XY dimer with a mode that reaches one spin

With Pauli matrices X, Y, Z, and no cut-off on the quanta, whose energy is the unit,
H = h + a†a + gV(a + a†), g = 1.5,
h = Z₁ + Z₂ − 0.25(X₁X₂ + Y₁Y₂),
V = X₂.
Enclose the lowest energy E.

Bounds, which may include a small safety margin, are rounded outwards (lower ones down, upper ones up). Gaps come from the printed numbers.

h has the lowest level −2.000. With |A|² = A†A, dropping |a + gV|² leaves h − 2.25V² ≥ −4.250, where
V² = 1.
The bound ignores the commutators
C = [h, V] = 2iY₂ + 0.5iY₁Z₂,
D = [V, C] = −4Z₂ + Y₁Y₂,
C†C = 4.25.

Eigenstates have ⟨[H, Va]⟩ = ⟨(C − V)a − gV²⟩ = 0. Adding cg times this and its adjoint turns the square into |a + g(1 − c)V − gcC|², and leaves h − g²[(1 + c²)V² − c(1 − c)D + c²C†C]. Its lowest level, a lower bound on E for any c, is at least −4.000 at c = 0.03, −3.856 at 0.05, −3.576 at 0.1, −3.683 at 0.15 and −4.170 at 0.2 (near the best of eleven values tried, 9 ms in all). For c = 0.1 the operator is
h − 2.2725V² + 0.2025D − 0.0225C†C = −2.368125 + Z₁ + 0.19Z₂ − 0.25X₁X₂ − 0.0475Y₁Y₂.

The adiabatic bound works with the coordinate q = (a + a†)/2 instead. The zero-point energy of an oscillator of frequency κ gives a†a ≥ (1 − κ²)q² − (1 − κ)/2, and what is left can be minimized at each q. The lowest level of h + 3qV is concave in q, so it lies above its chords, and its slope is at most 3 in size. At q = 0, ±0.25, …, ±1.75 it is at least −2.001, −2.263, −2.827, −3.492, −4.194, −4.914, −5.643, −6.378. With κ = 0.1 the worst piece is −1.269 − 2.916q + 0.99q² − 0.45, at q ≈ 1.473, so E ≥ −3.867. A finer and wider grid gives −3.866 at κ = 0.1, and a coherent state at q = 1.4375 gives E ≤ −3.393.

Ritz gives −2.633 with 1 quantum, −2.957 with 2, −3.302 with 4 and −3.4210 with 8. From below, E ≥ x if every 4×4 pivot Fₙ = h + n − x − (n + 1)g²VFₙ₊₁⁻¹V is positive, where a completed square shows Fₙ ≥ n/2 for large n. With that and Ritz at 26 quanta, E is in [−3.4229487, −3.4229486] (30 ms). Relative to the shift from h's level (≈ 1.42) the gaps are 58% (square), 11% (commutator) and 31% (adiabatic).

uncertified means | h | D
lowest level at c = 0 | −2.00 | 4.00
at c = 0.1 | −1.97 | 3.78
Ritz state, with ⟨a†a⟩ ≈ 2.0 | −1.30 | 1.11

As g varies, with the lower bounds on the left:
g | square | commutator (c) | adiabatic (κ) | E | coherent state
0.375 | −2.141 | −2.081 (0.2) | −2.078 (0.85) | [−2.050, −2.049] | −1.999
0.75 | −2.563 | −2.324 (0.2) | −2.353 (0.45) | [−2.223, −2.222] | −2.015
1.125 | −3.266 | −2.739 (0.2) | −2.939 (0.2) | [−2.620, −2.619] | −2.492
1.5 | −4.250 | −3.576 (0.1) | −3.866 (0.1) | [−3.423, −3.422] | −3.393
2.25 | −7.063 | −6.195 (0.05) | −6.633 (0.05) | [−6.148, −6.147] | −6.143
3 | −11.000 | −10.117 (0.03) | −10.558 (0.05) | [−10.061, −10.060] | −10.059